Casimir bounds for Ni₁₀ as a supertetrahedron

All 10 sites are Ni²⁺ (s = 1). H = Σ J Sᵢ·Sⱼ over 24 bonds (model values, cm⁻¹):
J = 20 on 5–6, 5–7, 5–8, 5–9, 6–7, 6–8, 6–10, 7–9, 7–10, 8–9, 8–10, 9–10
J = 8 on 1–5, 1–6, 1–7, 2–5, 2–8, 2–9, 3–6, 3–8, 3–10, 4–7, 4–9, 4–10
Bound E₀, the lowest of its 59,049 energies, by splitting H into solvable pieces.

Bounds are rounded outwards (lower ones down, upper ones up). Gaps, the slack and its shares come from the printed numbers.

If H is a sum of pieces, E₀ is at least the sum of their lowest eigenvalues. S(A) sums the spins on the sites A, so S(A)² = Σ s(s+1) + 2Σ Sᵢ·Sⱼ. Two such spins of sizes a and b, coupled to c (written a ⊗ b → c), have S(A)·S(B) = [c(c+1) − a(a+1) − b(b+1)]/2. Images are under the 24 symmetries generated by (2 3)(5 6)(9 10), (3 4)(6 7)(8 9) and (1 2)(6 8)(7 9).

Minimizing each bond, E₀ ≥ −12×8×1×(1 + 1) − 12×20×1×(1 + 1) = −672. That would need S₅·S(1,2,6,7,8,9) = −6×2 = −12, below its minimum −7.

A star is a site with some of its neighbours. A linear program shares the couplings among stars:
  6 S₅·S(1,2,6,7,8,9) ≥ −6×1×(6 + 1) = −42 [6 images]
  2 S₅·S(1,6,7,8,9) ≥ −2×1×(5 + 1) = −12 [12 images]
Pairs in several pieces get their full J: 6 + 2 = 8 on 1–5; 2×6 + 4×2 = 20 on 5–6 (and pairs equivalent by symmetry). So E₀ ≥ −6×42 − 12×12 = −396. No weights do better: ⟨Sᵢ·Sⱼ⟩ = −1 on 1–5, 1–6, 1–7, 2–5, 2–8, 2–9, 3–6, 3–8, 3–10, 4–7, 4–9, 4–10; −1.25 on 5–6, 5–7, 5–8, 5–9, 6–7, 6–8, 6–10, 7–9, 7–10, 8–9, 8–10, 9–10 obeys all such inequalities at this energy. But it makes S(1,5,6,7)² = 8 + 2×(−3×1 − 3×1.25) = −5.5, below its minimum 0.

Adding triangles and tetrahedra:
  4 S(1,5,6,7)² ≥ 0; likewise S(2,5,8,9)², S(3,6,8,10)² and S(4,7,9,10)²
  6 S(5,6,8)² ≥ 0; likewise S(5,7,9)², S(6,7,10)² and S(8,9,10)²
Pairs in several pieces get their full J: 12 + 8 = 20 on 5–6 (and pairs equivalent by symmetry). Subtract the squares' s(s+1) terms, 136×2 = 272. So E₀ ≥ −272. Bicliques such as S(5,10)·S(6,7,8,9) gain nothing.

S(A)², S(B)² and S(A)·S(B) commute, so mixed pieces are solvable too, bonded or not:
  2.5 S₅·S(1,2,6,7,8,9) + 0.4 S(1,2,6,7,8,9)² is least at 1 ⊗ 3 → 2: 2.5×(−4) + 0.4×12 = −5.2 [6 images]
  2.1 S₅·S(1,6,7,8,9) + 0.35 S(1,6,7,8,9)² is least at 1 ⊗ 3 → 2: 2.1×(−4) + 0.35×12 = −4.2 [12 images]
  −0.4 S₁·S(2,8,9,10) + 0.1 S(2,8,9,10)² is least at 1 ⊗ 2 → 3: −0.4×2 + 0.1×6 = −0.2 [12 images]
  −2 S₁·S(8,9,10) + 0.8 S(8,9,10)² is least at 1 ⊗ 1 → 2: −2×1 + 0.8×2 = −0.4 [4 images]
  −8.8 S₅·S₁₀ ≥ −8.8×1×1 = −8.8; likewise S₆·S₉ and S₇·S₈
Pairs in several pieces get their full J: 0.8 − 2×0.4 = 0 on 1–2; 2.5 + 2.1 + 2×0.8 + 2×0.7 + 2×0.2 = 8 on 1–5; 2×0.8 + 2×0.7 + 0.2 − 3×0.4 − 2 = 0 on 1–8; 2×2.5 + 4×2.1 + 1.6 + 2×0.8 + 4×0.7 + 3×0.2 = 20 on 5–6; 4×0.8 + 8×0.7 − 8.8 = 0 on 5–10 (and pairs equivalent by symmetry). Subtract the squares' s(s+1) terms, 49.8×2 = 99.6. So E₀ ≥ −6×5.2 − 12×4.2 − 12×0.2 − 4×0.4 − 3×8.8 − 99.6 = −211.6.

Any state's mean energy bounds E₀ from above. A collinear state with 3, 4, 5, 7, 8 down frustrates 1–6, 2–9, 3–8, 4–7, 5–7, 5–8, 6–10, 9–10 and gives −8×20 − 8×8 + 4×8 + 4×20 = −112. In a coupled state Sᵢ acts as gᵢS(A) (projection theorem), with g = 1 at first. Joining A to B adds the energy K times the product S(A)·S(B), where K = Σ J gᵢgⱼ over the bonds between them:
  Align S(1,3) to 2: g = 1/2.
  Align S(2,4) to 2: g = 1/2.
  Align S(5,10) to 2: g = 1/2.
  Align S(6,9) to 2: g = 1/2.
  Align S(7,8) to 2: g = 1/2.
  S(5,10) with S(7,8), 2 ⊗ 2 → 2: product (6 − 6 − 6)/2 = −3, K = 4×20×(1/2)×(1/2) = 20, energy −60; g scales by 1/2 and 1/2.
  S(1,3) with S(2,4), 2 ⊗ 2 → 0: product (0 − 6 − 6)/2 = −6, K = 0, energy 0.
  S(5,7,8,10) with S(6,9), 2 ⊗ 2 → 0: product (0 − 6 − 6)/2 = −6, K = 8×20×(1/4)×(1/2) = 20, energy −120.
So E₀ ≤ −60 − 120 = −180, with S = 0.

method | certified E₀ | relative gap to −186.97
24 bonds | ≥ −672.00 | 259%
+ 358 stars | ≥ −396.00 | 112%
+ 24 triangles and tetrahedra | ≥ −272.00 | 45%
+ 66 bicliques | ≥ −272.00 | 45%
37 pieces as above | ≥ −211.60 | 13%
best mixed pieces found (0.1 s) | ≥ −211.11 | 13%
SDP, ⟨O†O⟩ ≥ 0 for O linear in the spins (5 moments, <0.1 s) | ≥ −252.81 | 35%
SDP, O quadratic (69 moments, 0.1 s) | ≥ −192.14 | 2.8%
collinear | ≤ −112.00 | 40%
coupled | ≤ −180.00 | 3.7%
matrix-product state (51 multiplets kept, S = 0, 1 s) | ≤ −186.97 | 0

Uncertified ⟨Sᵢ·Sⱼ⟩, averaged over images, in the matrix-product state (coupled state in brackets): −0.167 (0.000) on 1–5, −0.712 (−0.750) on 5–6. The last split's slack, −186.97 + 211.6 = 24.63, divides among its pieces by how far their means in that state (from unrounded correlations) exceed their minima:
piece | mean | minimum | share with images
−0.4 S₁·S(2,8,9,10) + 0.1 S(2,8,9,10)² | 0.42 | −0.2 | 30%
2.1 S₅·S(1,6,7,8,9) + 0.35 S(1,6,7,8,9)² | −3.60 | −4.2 | 29%
−2 S₁·S(8,9,10) + 0.8 S(8,9,10)² | 0.56 | −0.4 | 16%
2.5 S₅·S(1,2,6,7,8,9) + 0.4 S(1,2,6,7,8,9)² | −4.59 | −5.2 | 15%
−8.8 S₅·S₁₀ | −8.00 | −8.8 | 10%